Two equal rooms joined by two doors

The hard box 0 < x < 14, 0 < y < 7 has a thin hard wall at x = 7, open for 0 < y < 1 and 2 < y < 4. Bound the lowest levels of the continuum −∇².

Bounds, including those on the lowest level's shift, are rounded outwards (lower ones down, upper ones up). Gaps and the shift come from the printed numbers.

Without the wall, the first levels are 5π²/196 = 0.2518 and 2π²/49 = 0.40284. With the doors shut, the first is 2π²/49 = 0.40284. At energy E, the mode sin qy with q = mπ/7 has κ = √(q² − E), and with unit value at the wall and zero at both ends, its slope drops there by D = 2κ coth 7κ.

Weinstein's method lowers the levels by relaxing ψ = 0 on the wall to the single condition ∫gψ dy = 0. Take g = 3 on (1, 1.25), 3 on (1.25, 1.75), 9 on (1.75, 2), 12 on (4, 4.25) and 2 on (4.25, 7), so that G = ∫g sin qy dy = [3 cos(q) + 6 cos(7q/4) − 9 cos(2q) + 12 cos(4q) − 10 cos(17q/4) − 2 cos(7q)]/q. At E = 0.371:

m | κ | D | G | G²/D ≤
1 | 0.4118i | −3.109 | 8.838 | −25.12
2 | 0.6593 | 1.319 | −1.248 | 1.19
3 | 1.2007 | 2.401 | 4.121 | 7.08
4 | 1.6887 | 3.377 | 2.617 | 2.03
5 | 2.1597 | 4.319 | −1.330 | 0.41
6 | 2.623 | 5.246 | −6.433 | 7.89
7 | 3.082 | 6.164 | −0.264 | 0.02
8 | 3.5383 | 7.077 | 0.564 | 0.05
9 | 3.993 | 7.986 | −0.821 | 0.09
10 | 4.4465 | 8.893 | 0.707 | 0.06

The later terms add at most 6.02, for a total of at most −0.28. A negative total means that the constraint removes the one level below E, so λ₁ ≥ 0.371. From above, let ψ solve −∇²ψ = Eψ in each room. Across the doors it is piecewise linear, with 0 at the ends and 1 at 0.5, 5 at 2.5, 6 at 3 and 6 at 3.5. Its transform is F = [4 sin(q/2) − 2 sin(q) − 10 sin(2q) + 8 sin(5q/2) + 2 sin(3q) + 12 sin(7q/2) − 12 sin(4q)]/q². At E = 0.38:

m | κ | D | F | F²D ≤
1 | 0.422587i | −4.554 | 8.254 | −310.2
2 | 0.6524 | 1.305 | 3.415 | 15.3
3 | 1.197 | 2.394 | −5.382 | 69.4
4 | 1.686 | 3.372 | −4.105 | 56.9
5 | 2.1577 | 4.315 | 2.872 | 35.6
6 | 2.6213 | 5.243 | 3.8574 | 78.1
8 | 3.537 | 7.074 | −1.026 | 7.5
9 | 3.992 | 7.984 | 0.415 | 1.4
10 | 4.4455 | 8.891 | 0.193 | 0.4
11 | 4.898 | 9.796 | −0.526 | 2.8

The modes that the table skips have F = 0. The later terms add at most 34.7, for a total of at most −8.1. This has the sign of ∫|∇ψ|² − Eψ², so λ₁ ≤ 0.38. With several functions of each kind the sums become matrices, whose negative eigenvalues count the levels. The first row below starts afresh, with a constant g on each piece of wall and a single hat function in each door, and later rows subdivide these, most finely near the wall's tips. Levels that the first row already fixes to within 0.05% are left out.

functions g, ψ | λ₁ | λ₃ | λ₄ | λ₁'s gap/shift | time
2, 2 | 0.358 to 0.384 | 0.822 to 0.920 | 1.000 to 1.007 | 96% | 90 ms
8, 7 | 0.3738 to 0.3775 | 0.880 to 0.895 | 1.003 to 1.005 | 14% | 0.1 s
16, 14 | 0.37519 to 0.37612 | 0.8857 to 0.8895 | 1.003 to 1.005 | 3.4% | 0.2 s
34, 31 | 0.375612 to 0.375692 | 0.8873 to 0.8877 | 1.004 to 1.005 | 0.29% | 0.3 s

The shift of λ₁ from the shut room is 0.02714 to 0.02723, and the table divides by the first. This shift is also the splitting from the lowest odd state, since that ignores the doors.